Three strictly correlated electrons in a dot of 10 squares

In the continuous plane, the density ρ is constant on unit squares, listed with their lowest corners: A (0,0) 0.15, B (1,0) 0.2, C (0,1) 0.15, D (1,1) 0.25, E (2,1) 0.45, F (3,1) 0.95, G (0,2) 0.15, H (1,2) 0.2, J (2,2) 0.35, K (1,3) 0.15. Pairs at distance d repel with w = 1/d. V is the least mean repulsion of any plan, a joint distribution of the 3 positions with density ρ.

Bounds on V are rounded outwards (lower ones down, upper ones up). Gaps come from the printed numbers.

With ∫rρ = (6.75, 5.15) and ∫r²ρ = 29.40, the mean d² of a pair is at most about (29.40 − 72.09/3) = 5.37, which would need a fixed centre of mass. As w is falling and convex in d², V ≥ 1.294.

A plan on cell centres becomes a continuous one, with the same distances, when all particles slide together across their cells. This one gives V ≤ 1.676:
probability | cells | d² | repulsion, rounded
0.05 | AEK | 5, 10, 5 | 0.4472 + 0.3162 + 0.4472 = 1.2106
0.1 | AFJ | 10, 8, 2 | 0.3162 + 0.3536 + 0.7071 = 1.3769
0.2 | BFH | 5, 4, 5 | 0.4472 + 0.5000 + 0.4472 = 1.3944
0.15 | CEF | 4, 9, 1 | 0.5000 + 0.3333 + 1.0000 = 1.8333
0.25 | DFJ | 4, 2, 2 | 0.5000 + 0.7071 + 0.7071 = 1.9142
0.15 | EFG | 1, 5, 10 | 1.0000 + 0.4472 + 0.3162 = 1.7634
0.1 | EFK | 1, 5, 8 | 1.0000 + 0.4472 + 0.3536 = 1.8008

For a lower bound, take any plan and round each coordinate up or down at random, independently and without bias, to a mesh of spacing h. That adds a variance of h²/6 on average, so if w″ ≤ κ the repulsion rises by at most κh²/6 for each pair and axis, or κh² in all. Lowering 1/d to (3c² − d²)/(2c³) for d < c makes κ = 2/c³. Whatever the plan, each cell's weight goes equally to its corners, giving node occupations m. So for any potential u on the nodes, the rounded plan costs at least the mesh bound, Σmu + min(repulsion − Σu), minimized over all their configurations. For h = 1 and c = 2.2, with an optimal u rounded:
y = 0, x = 0, 1, 2: m = 0.0375, 0.0875, 0.05; u = 0, 0.17, 0.283
y = 1, x = 0, 1, 2, 3, 4: m = 0.075, 0.1875, 0.225, 0.35, 0.2375; u = 0.096, 0.341, 0.517, 0.508, 0.263
y = 2, x = 0, 1, 2, 3, 4: m = 0.075, 0.1875, 0.3125, 0.4375, 0.2375; u = 0.096, 0.387, 0.585, 0.538, 0.321
y = 3, x = 0, 1, 2, 3: m = 0.0375, 0.125, 0.175, 0.0875; u = 0.04, 0.23, 0.387, 0.35
y = 4, x = 1, 2: m = 0.0375, 0.0375; u = 0.06, 0.116
Rounded down, Σmu is 1.1661 and the minimum is 0.1422, with particles at (0, 1), (3, 2) and (3, 2).

Finer meshes, with upper bounds from sliding plans across cells of side h (the best of which stands for V in gap/V), give
h | nodes | c | mesh bound | κh², rounded up | V ≥ | V ≤ | gap/V | time
1 | 19 | 2.2 | 1.308 | 0.188 | 1.120 | 1.676 | 37% | 0.03 s
1/2 | 57 | 1.8 | 1.422 | 0.086 | 1.336 | 1.540 | 14% | 0.09 s
1/3 | 115 | 1.6 | 1.461 | 0.055 | 1.406 | 1.518 | 7.5% | 0.4 s
1/4 | 193 | 1.6 | 1.466 | 0.031 | 1.435 | 1.509 | 4.9% | 1 s
1/6 | 409 | 1.5 | 1.480 | 0.017 | 1.463 | 1.503 | 2.7% | 10 s

Averages over the finest plan (uncertified):
one electron in | the others' centre | nearest neighbour
A, around (0.5, 0.5) | (2.8, 1.8) | 2.4
B, around (1.5, 0.5) | (2.5, 2.2) | 2.0
C, around (0.5, 1.5) | (3.1, 1.7) | 2.2
D, around (1.5, 1.5) | (2.8, 2.0) | 1.7
E, around (2.5, 1.5) | (2.2, 1.9) | 1.4
F, around (3.5, 1.5) | (1.6, 1.8) | 1.5
G, around (0.5, 2.5) | (3.1, 1.6) | 2.2
H, around (1.5, 2.5) | (2.7, 1.2) | 1.8
J, around (2.5, 2.5) | (2.1, 1.1) | 1.6
K, around (1.5, 3.5) | (2.5, 1.4) | 2.3